Effective mass along ∇z from the ground state's density, in an orthorhombic lattice with space group Pmm2

In the infinite continuum, H = −∇² + (∇²√ρ)/√ρ has ground state √ρ, where

ρ = 1 − 0.25 C₁ + 0.1 C₂ − 0.35 C₃ + 0.25 C₄
C₁ = cos y
C₂ = cos z
C₃ = cos x cos y
C₄ = cos y sin z

The coordinates are the phases of the reciprocal basis vectors, in which ∇² = ∂x² + 0.75∂y² + 1.25∂z². For small k along ∇z the lowest band is φ|k|². Bound φ = m/m*, which is also a mean-field condensate's superfluid fraction at this density.

Bounds are rounded outwards (lower ones down, upper ones up). Percentages come from the printed numbers.

For periodic u, the state √ρ exp(iκ(z + u)) has energy κ²J, where J = ⟨ρ|∇(z + u)|²⟩ is a mean over the cell. The best u is exact to order κ², so φ = min J/1.25. Subdividing the cell proves 0.13 ≤ ρ ≤ 1.87, so φ ≥ 0.13. By Cauchy–Schwarz, any conserved current also gives a lower bound. A uniform one gives φ ≥ 1/⟨1/ρ⟩ ≥ 0.88, and straight streamlines (Leggett) the mean of each line's harmonic mean, φ ≥ 0.97. At fixed z, ρ averages to 1 + 0.1 cos z, so the best u(z) gives the harmonic mean of that, φ ≤ 0.995.

Any u has a residual r = ∇·ρ∇(z + u), and correcting it would lower J by exactly ⟨r (−∇·ρ∇)⁻¹ r⟩. Replacing ρ there by its extremes puts the minimum between J − R/0.13 and J − R/1.87, where R = ⟨r (−∇²)⁻¹ r⟩. These twelve waves are needed, with −∇²f = tf:

wave | t | mean square
f₁ = sin z | 1.25 | 1/2
f₂ = cos y cos z | 2 | 1/4
f₃ = cos y | 0.75 | 1/2
f₄ = cos z | 1.25 | 1/2
f₅ = cos y sin z | 2 | 1/4
f₆ = cos x cos z | 2.25 | 1/4
f₇ = cos x cos y sin z | 3 | 1/8
f₈ = cos 2y cos z | 4.25 | 1/4
f₉ = sin 2z | 5 | 1/2
f₁₀ = cos x cos 2y cos z | 5.25 | 1/8
f₁₁ = cos y cos 2z | 5.75 | 1/4
f₁₂ = cos 2y sin 2z | 8 | 1/4

∇z·∇C₁ = 0, ∇z·∇C₂ = −1.25 f₁, ∇z·∇C₃ = 0 and ∇z·∇C₄ = 1.25 f₂. So u = 0 has r = −0.125 f₁ + 0.3125 f₂ and R = 0.125²×(1/2)/1.25 + 0.3125²×(1/4)/2 ≈ 0.018457, giving 0.886 ≤ φ ≤ 0.993, which gains nothing from below. Next vary u in f₁ and f₂.

−∇·(C₁∇f₁) = (5/4) f₅
−∇·(C₂∇f₁) = (5/4) f₉
−∇·(C₃∇f₁) = (5/4) f₇
−∇·(C₄∇f₁) = −(5/4) f₁₁
−∇·(C₁∇f₂) = (5/8) f₄ + (11/8) f₈
−∇·(C₂∇f₂) = (3/8) f₃ + (13/8) f₁₁
−∇·(C₃∇f₂) = (5/8) f₆ + (11/8) f₁₀
−∇·(C₄∇f₂) = (5/8) f₉ + f₁₂

With coefficients c₁ and c₂, J = 1.25 + 0.125 c₁ − 0.15625 c₂ + 0.625 c₁² + 0.5 c₂². Near its minimum, u = −0.1 f₁ + 0.16 f₂ has J ≈ 1.23155 and
r = −0.0075 f₂ − 0.006 f₃ + 0.025 f₄ − 0.03125 f₅ + 0.035 f₆ − 0.04375 f₇ + 0.055 f₈ − 0.0125 f₉ + 0.077 f₁₀ − 0.05725 f₁₁ − 0.04 f₁₂.
Then R ≈ 0.001146 (its largest parts being 22% from f₄, 16% from f₈ and 12% from f₁₁), so 0.9781 ≤ φ ≤ 0.9848. The best u has the symmetry of ∇z·∇ρ, and all such waves up to a cutoff give:

symmetrized waves in u | J/1.25 ≤ | φ ≥ | φ ≤ | width/(1 − φ) | time
7 with t ≤ 2 | 0.9850 | 0.9802 | 0.9846 | 28% | 0.7 ms
17 with t ≤ 4.75 | 0.9846 | 0.9820 | 0.9844 | 15% | 0.6 ms
40 with t ≤ 8.25 | 0.98418 | 0.98390 | 0.98416 | 1.6% | 0.8 ms
90 with t ≤ 15.25 | 0.984123 | 0.984088 | 0.984121 | 0.21% | 2 ms
204 with t ≤ 27.75 | 0.9841152 | 0.9841121 | 0.9841150 | 0.018% | 3 ms
456 with t ≤ 49 | 0.98411445 | 0.98411426 | 0.98411444 | 0.0011% | 11 ms

So 1.01614198 ≤ m*/m ≤ 1.01614218. Second order in ρ − 1 gives 1 − 0.018457/1.25, which is provably too high, by about 7.1% of 1 − φ. Along ∇x, φ lies in [0.9811, 0.9812], so that direction is heavier. Along ∇y, φ lies in [0.9454, 0.9455], so that direction is heavier.

Changing the modulation gives:

ρ | second order | certified φ
1 − 0.125 C₁ + 0.05 C₂ − 0.175 C₃ + 0.125 C₄ | 0.9963 | [0.9962, 0.9963]
1 + 0.1 C₂ − 0.35 C₃ + 0.25 C₄ | 0.9852 | [0.9847, 0.9848]
1 − 0.25 C₁ − 0.35 C₃ + 0.25 C₄ | 0.9902 | [0.9894, 0.9895]
1 − 0.25 C₁ + 0.1 C₂ + 0.25 C₄ | 0.9852 | [0.9845, 0.9846]
1 − 0.25 C₁ + 0.1 C₂ − 0.35 C₃ | 0.9950 | [0.9947, 0.9948]